Frustrating spins 2 and 7/2 on a square pyramid

Sites 1, 5 have spin s = 7/2; sites 2, 3, 4 have spin s = 2. H = Σ J Sᵢ·Sⱼ over 8 bonds:
J = 2 on 3–5
J = 1 on 1–2, 1–4, 1–5, 2–3, 3–4
J = x on 2–5, 4–5
As x rises from 0, bound the first point x* at which the ground state's total spin changes.

Bounds are rounded outwards (lower ones down, upper ones up), and the intercepts and slopes of the states' lines are rounded up. Percentages come from the printed bounds.

Write H = A + xB. For x ≤ 0, Lieb–Mattis applies to the sublattices {1,3} and {2,4,5}, of spins 7/2 + 2 = 11/2 and 2×2 + 7/2 = 15/2, so S = 2. Let E be the lowest energy with S = 2, and F that of the other 13 sectors. Certified diagonalization (<0.1 s) gives, at x = 0:
S | multiplets | energy ≥ | slope ⟨B⟩ ≤
0 | 19 | −44.163 | 6.945
1 | 55 | −49.507 | 10.416
2 | 84 | −54.888 | 13.896
3 | 101 | −51.574 | 13.867
4 | 107 | −47.145 | 13.830
5 | 103 | −41.589 | 13.784
The 8 sectors left out have energy ≥ −34.890.

Split B into solvable pieces, with S(…) summing spins:
  S₅·S(2,4) ≥ −(7/2)×(4 + 1) = −17.5
So B ≥ −17.5. By Weyl, F ≥ −51.574 − 17.5x while E's state at x = 0 gives E ≤ −54.887 + 13.896x, so x* ≥ 3.313/31.396 ≥ 0.105.

E and F are concave, so they lie above their chords and below their states' lines ⟨A⟩ + x⟨B⟩. The spin holds while one of E's lines is under F's chords, and has changed once one of F's lines is under E's chords. A coarse scan first finds the spin changed at x = 1, so start there.
x = 1: E ≥ −41.255 with line −52.663 + 11.41x, and F ≥ −42.484 (S = 1) with line −47.01 + 4.528x.
  −54.887 + 13.896x minus F's chord is −3.313 at 0 and 1.493 at 1, so x* ≥ 1×3.313/4.806 ≥ 0.68.
  −47.01 + 4.528x minus E's chord is 7.878 at 0 and −1.227 at 1, so x* ≤ 1×7.878/9.105 ≤ 0.87.
x = 0.8: E ≥ −43.853 with line −54.675 + 13.529x, and F ≥ −43.56 (S = 1) with line −48.211 + 5.815x.
  [0, 0.8] is safe: at worst, at 0.8, −43.851 < −43.560.
  −54.675 + 13.529x minus F's chord is −0.2918 at 0.8 and 1.338 at 1, so x* ≥ 0.8 + 0.2×0.2918/1.6298 ≥ 0.8358.
  −48.211 + 5.815x minus E's chord is 0.294 at 0.8 and −1.141 at 1, so x* ≤ 0.8 + 0.2×0.294/1.435 ≤ 0.8410.
x = 0.845: E ≥ −43.2464 with line −54.5853 + 13.419x, and F ≥ −43.3005 (S = 1) with line −48.1139 + 5.6965x.
  −54.5853 + 13.419x minus F's chord is −0.2901 at 0.8 and 0.054255 at 0.845, so x* ≥ 0.8 + 0.045×0.2901/0.344355 ≥ 0.8379.
  −48.1139 + 5.6965x minus E's chord is 0.2963 at 0.8 and −0.0539575 at 0.845, so x* ≤ 0.8 + 0.045×0.2963/0.3502575 ≤ 0.8381.

So 0.8379 ≤ x* ≤ 0.8381. The width is 0.024% of the lower end, and Weyl's bound reached 13% of that end. To first order in x, S = 0 would cross at (−44.163 + 54.888)/(13.896 − 6.945) ≈ 1.54. Classical spins start to cant near 0.830. Further diagonalization finds a ground state with S = 1 at x = 0.84, 1 and 1.5; S = 2 at x = 2; S = 3 at x = 3; S = 2 at x = 5; S = 1 at x = 10.